Sturmian bounds for H₈⁷⁺ as a piece of the honeycomb lattice

Nuclei 1–8, each of charge 1, are fixed in the xy plane at (0,3), (2,3), (3,2), (3,4), (5,0), (5,2), (6,1) and (8,1), with x in units of 0.4 and y in units of 0.4√3. An electron in ℝ³, at distances r₁, …, r₈ from them, has H = −½Δ − 1/r₁ − … − 1/r₈ in atomic units. We enclose its ground energy E.

Bounds are rounded outwards (lower ones down, upper ones up), and the ratios Mv/v up for E's lower bound and down for its upper one. Gaps and percentages of −E come from the printed bounds.

The point group C₂h makes the sites within {1,8}, {2,7}, {3,6} and {4,5} equivalent. The table gives the distances Rᵢⱼ, the potential of the other charges Zⱼ, and ⟨H⟩ (rounded up) in each nucleus's own 1s orbital. Distances, overlaps and matrices are shown rounded, but used unrounded.
site | to 1 | to 2 | to 3 | to 4 | to 5 | to 6 | to 7 | to 8 | Σ Zⱼ/Rᵢⱼ | 1s energy
1 | 0 | 0.8 | 1.39 | 1.39 | 2.88 | 2.12 | 2.77 | 3.49 | 4.16 | −3.95
2 | 0.8 | 0 | 0.8 | 0.8 | 2.4 | 1.39 | 2.12 | 2.77 | 5.72 | −4.71
3 | 1.39 | 0.8 | 0 | 1.39 | 1.6 | 0.8 | 1.39 | 2.12 | 5.76 | −4.94
4 | 1.39 | 0.8 | 1.39 | 0 | 2.88 | 1.6 | 2.4 | 2.88 | 4.43 | −4.17
Site 3 gives E ≤ −4.94, and merging all 8 units of charge gives E ≥ −32.

In the inner product of −½Δ + k²/2, k/rᵢ = Σₙ Pᵢₙ/n, where Pᵢₙ projects on the n² Sturmians of shell n about site i (hydrogen orbitals, all with exponent k). So H ≥ −k²/2 exactly when K = Σ ZᵢPᵢₙ/n is at most k (Birman–Schwinger). Past shell N, replacing 1/n by 1/(N+1) raises K and gives a lower bound on E, while replacing it by 0 gives an upper bound. As Σₙ Pᵢₙ = 1, either leaves a finite matrix.

For N = 1, K ≤ 4 + ½Σ ZᵢPᵢ₁, and that sum's nonzero eigenvalues are those of Mᵢⱼ = S(Rᵢⱼ)Zⱼ, with the overlap S(R) = (1+kR)e^(−kR). For a positive v, the top one lies between the least and greatest (Mv)ᵢ/vᵢ (Collatz–Wielandt). At k = 4.7, S(0.8) = 0.111, S(1.39) = 0.011, S(1.6) = 0.0046, S(2.12) = 0.00052 and the rest are under 0.0005. Here are M, with its columns summed over equivalent sites, and a v:
M | 1,8 | 2,7 | 3,6 | 4,5 | v | Mv/v
1 | 1.000 | 0.111 | 0.012 | 0.011 | 1 | 1.134
2 | 0.111 | 1.001 | 0.122 | 0.111 | 1 | 1.345
3 | 0.012 | 0.122 | 1.111 | 0.016 | 1 | 1.261
4 | 0.011 | 0.111 | 0.016 | 1.000 | 1 | 1.138
So K ≤ 4 + 1.345/2 ≤ 4.7, and E ≥ −11.045.
For the upper bound, K ≥ Σ ZᵢPᵢ₁. At k = 2.3, S(0.8) = 0.451, S(1.39) = 0.173, S(1.6) = 0.118, S(2.12) = 0.045, S(2.4) = 0.026, S(2.77) = 0.013, S(2.88) = 0.010 and S(3.49) = 0.0030. Here are M, with its columns summed over equivalent sites, and a v:
M | 1,8 | 2,7 | 3,6 | 4,5 | v | Mv/v
1 | 1.003 | 0.464 | 0.218 | 0.183 | 6 | 2.388
2 | 0.464 | 1.045 | 0.624 | 0.477 | 10 | 2.343
3 | 0.218 | 0.624 | 1.451 | 0.291 | 11 | 2.322
4 | 0.183 | 0.477 | 0.291 | 1.010 | 7 | 2.305
So K reaches 2.305 ≥ 2.3, and E ≤ −2.645.

More shells, with k tuned, give these bounds in interval arithmetic. Only functions invariant under C₂h are needed, as the ground state is positive.
N | functions | tail 8/(N+1) | lower | upper | gap/(−E) | time
1 | 4 | 4 | −10.8 | −2.6 | 135% | 40 ms
2 | 16 | 8/3 | −7.21 | −4.03 | 52% | 30 ms
3 | 40 | 2 | −6.41 | −5.01 | 23% | 40 ms
4 | 80 | 8/5 | −6.19 | −5.61 | 9.6% | 40 ms
6 | 224 | 8/7 | −6.094 | −5.998 | 1.6% | 0.1 s
8 | 480 | 8/9 | −6.081 | −6.052 | 0.48% | 0.3 s
12 | 1456 | 8/13 | −6.0747 | −6.0679 | 0.11% | 3.4 s
13 | 1820 | 4/7 | −6.0742 | −6.0689 | 0.087% | 6.2 s
From N = 8 to 13 the gap falls like N^−3.5. The upper bound passes site 3's −4.94 by N = 3. An uncertified Ritz calculation in 380 Gaussians gives −6.0722.

A cut only misprices the weight beyond it. Here, uncertified, are the N = 13 trial state's weights ⟨Pᵢₙ⟩ in percent, the Gaussians' ⟨1/rᵢ⟩ = −∂E/∂Zᵢ, and the same derivative of the N = 2 lower bound.
site | n=1 | 2 | 3 | 4 | 5 | 6 | n>6 | ⟨1/rᵢ⟩ | at N=2
1 | 3.1 | 12.0 | 23.5 | 24.6 | 17.5 | 10.2 | 9.1 | 0.639 | 1.13
2 | 20.0 | 27.2 | 24.1 | 16.1 | 7.5 | 2.7 | 2.4 | 1.04 | 1.55
3 | 36.1 | 37.5 | 18.8 | 5.2 | 1.4 | 0.3 | 0.7 | 1.37 | 1.63
4 | 5.4 | 17.7 | 28.8 | 24.3 | 13.7 | 5.6 | 4.5 | 0.744 | 1.17
So ⟨−½Δ⟩ ≈ −6.072 + 2×0.639 + 2×1.04 + 2×1.37 + 2×0.744 ≈ 1.5. Cutting only some sites from 8 shells to 2 drops the lower bound from −6.081 to −6.463 for {1,8} (6.3% of −E), −6.356 for {4,5} (4.5%), −6.243 for {2,7} (2.7%) and −6.125 for {3,6} (0.73%).

Taking one nucleus away, with the others fixed, releases its repulsion less the rise in E:
removed | N | new E | repulsion lost | net energy released
1 | 8 | [−5.518, −5.498] | [4.1601, 4.1602] | [3.583, 3.610]
2 | 8 | [−5.286, −5.258] | [5.7216, 5.7217] | [4.905, 4.939]
3 | 8 | [−4.957, −4.922] | [5.7625, 5.7626] | [4.610, 4.651]
4 | 8 | [−5.434, −5.409] | [4.4284, 4.4285] | [3.763, 3.794]
Losing nucleus 2 provably releases most among these.